Magnetization steps of spins 1 on a nonagonal antiprism

All 18 sites have spin s = 1. H = Σ J Sᵢ·Sⱼ over 36 bonds:
J = 3 on 1–10, 1–11, 2–11, 2–12, 3–12, 3–13, 4–13, 4–14, 5–14, 5–15, 6–15, 6–16, 7–16, 7–17, 8–17, 8–18, 9–10, 9–18
J = 1 on the path 1–2–…–9, the path 10–11–…–18, 1–9, 10–18
Bound the lowest energy E(S) of each total spin. With M the total Sᶻ, which M are provably the ground state's in H − hM?

Bounds on E(S) are rounded outwards (lower ones down, upper ones up), and the largest ε is rounded up. Gaps, steps and percentages come from the printed numbers.

The polarized state has E(18) = 18×1 + 18×3 = 72. A magnon Σ uᵢS⁻ᵢ lowers this by ε if εuᵢ = Σⱼ J sⱼ(uᵢ − uⱼ). Here Σⱼ J sⱼ is 8 on every site, which leads to ε(ε − 6)²(ε − 12)³(ε³ − 24ε² + 153ε − 111)²(ε³ − 24ε² + 171ε − 327)² = 0. The largest ε is the top root of ε³ − 24ε² + 153ε − 111, just under 12.249 (2-fold). With each spin split into 2s spins 1/2, magnons are bosons whose hard cores and SᶻSᶻ repulsion (J > 0) only raise the energy, so E(18 − k) ≥ 72 − 12.249k, and ε is the saturation field.

For S = 13, split H − 13M into solvable pieces and their symmetry images, whose minima add up to a lower bound. S(A) sums the spins on the sites A, and a ⊗ b → c gives the sizes of two spins and of their sum. M′ is a piece's own M:
  S₁·S₁₀ − 2M′ is least at 1 ⊗ 1 → 1: −1 − 2×1 = −3 [18 images]
  0.5 S(1,2,11)² − 3M′ is least at spin 2: 0.5×6 − 3×2 = −3 [18 images]
Bonds in several pieces get their full J: 3×1 = 3 on 1–10 (and bonds equivalent by symmetry). The pieces' fields total 3×3 + 2×2 = 13 on every site. Subtract the squares' s(s+1) terms, 54. The sum is −18×3 − 18×3 − 54 = −162, so at M = S, E(S) ≥ −162 + 13S.

A moment bound minimizes ⟨H⟩ requiring only ⟨O†O⟩ ≥ 0 for spin polynomials O of a given degree (at degree 3, scalars and vectors on connected sites), and that S² acts as S(S+1) in the moments used. From degree 2 it also uses two facts about a sector's lowest state: ⟨[H, Sᵢ·Sⱼ×Sₖ]⟩ = 0, and ⟨[O, [H, O]]⟩ ≥ 0 for O = Σ c Sᵢ·Sⱼ. At S = 13 the sizes are 9 (<0.1 s), 398 (1 s) and 1630 (9 s) moments. Certified bounds on E(S), with the pieces retuned for each S:
S | multiplets | magnons ≥ | pieces ≥ | degree 1 ≥ | degree 2 ≥ | degree 3 ≥ | trial ≤
17 | 17 | 59.75 | 59.00 | 27.63 | 58.31 | 59.63 | 59.76
16 | 153 | 47.50 | 46.00 | 16.06 | 45.30 | 47.33 | 47.61
15 | 951 | 35.25 | 33.00 | 5.17 | 32.98 | 35.17 | 35.64
14 | 4539 | 23.00 | 20.00 | −5.03 | 21.36 | 23.31 | 23.78
13 | 17,595 | 10.75 | 7.00 | −14.56 | 10.42 | 12.13 | 12.56
12 | 57,324 | −1.50 | −6.00 | −23.41 | 0.18 | 1.81 | 2.52
11 | 160,548 | −13.75 | −16.00 | −31.57 | −9.36 | −7.72 | −6.48
10 | 392,598 | −26.00 | −26.00 | −39.06 | −18.19 | −16.49 | −14.88
9 | 847,382 | −38.25 | −36.00 | −45.86 | −26.31 | −24.59 | −22.86
8 | 1,626,322 | −50.49 | −44.00 | −51.99 | −33.72 | −32.06 | −30.40
7 | 2,787,966 | −62.74 | −52.00 | −57.43 | −40.39 | −38.86 | −37.36
6 | 4,276,350 | −74.99 | −60.00 | −62.20 | −46.31 | −44.89 | −43.65
5 | 5,860,206 | −87.24 | −65.00 | −66.28 | −51.45 | −50.09 | −48.91
4 | 7,131,024 | −99.49 | −69.00 | −69.68 | −55.80 | −54.53 | −53.28
3 | 7,596,144 | −111.74 | −72.00 | −72.40 | −59.33 | −58.20 | −56.76
2 | 6,857,307 | −123.99 | −75.00 | −74.44 | −62.04 | −61.12 | −59.57
1 | 4,805,595 | −136.24 | −78.00 | −75.81 | −63.80 | −63.24 | −61.97
0 | 1,730,787 | −148.49 | −81.00 | −76.49 | −64.57 | −64.28 | −64.24

Relative to the spectrum's width, about 72 + 64.24 = 136.24, the worst gaps to the trial energies are 62% for magnons (at S = 0), 12% for pieces (at S = 0), 24% for degree 1 (at S = 17), 2.5% for degree 2 (at S = 9) and 1.3% for degree 3 (at S = 9).

M = S is lowest wherever its trial energy − hS is below the lower bound − hS′ of every other spin S′. That proves these steps below saturation:
  M = 0 between h = 0 and −63.24 + 64.24 = 1
This, at M = 0, spans 8.2% of the saturation field. The table leaves M = 1, 2, 3, 4, 5, 6, 7, 8, 9, 10, 11, 12, 13, 14, 15, 16 and 17 undecided.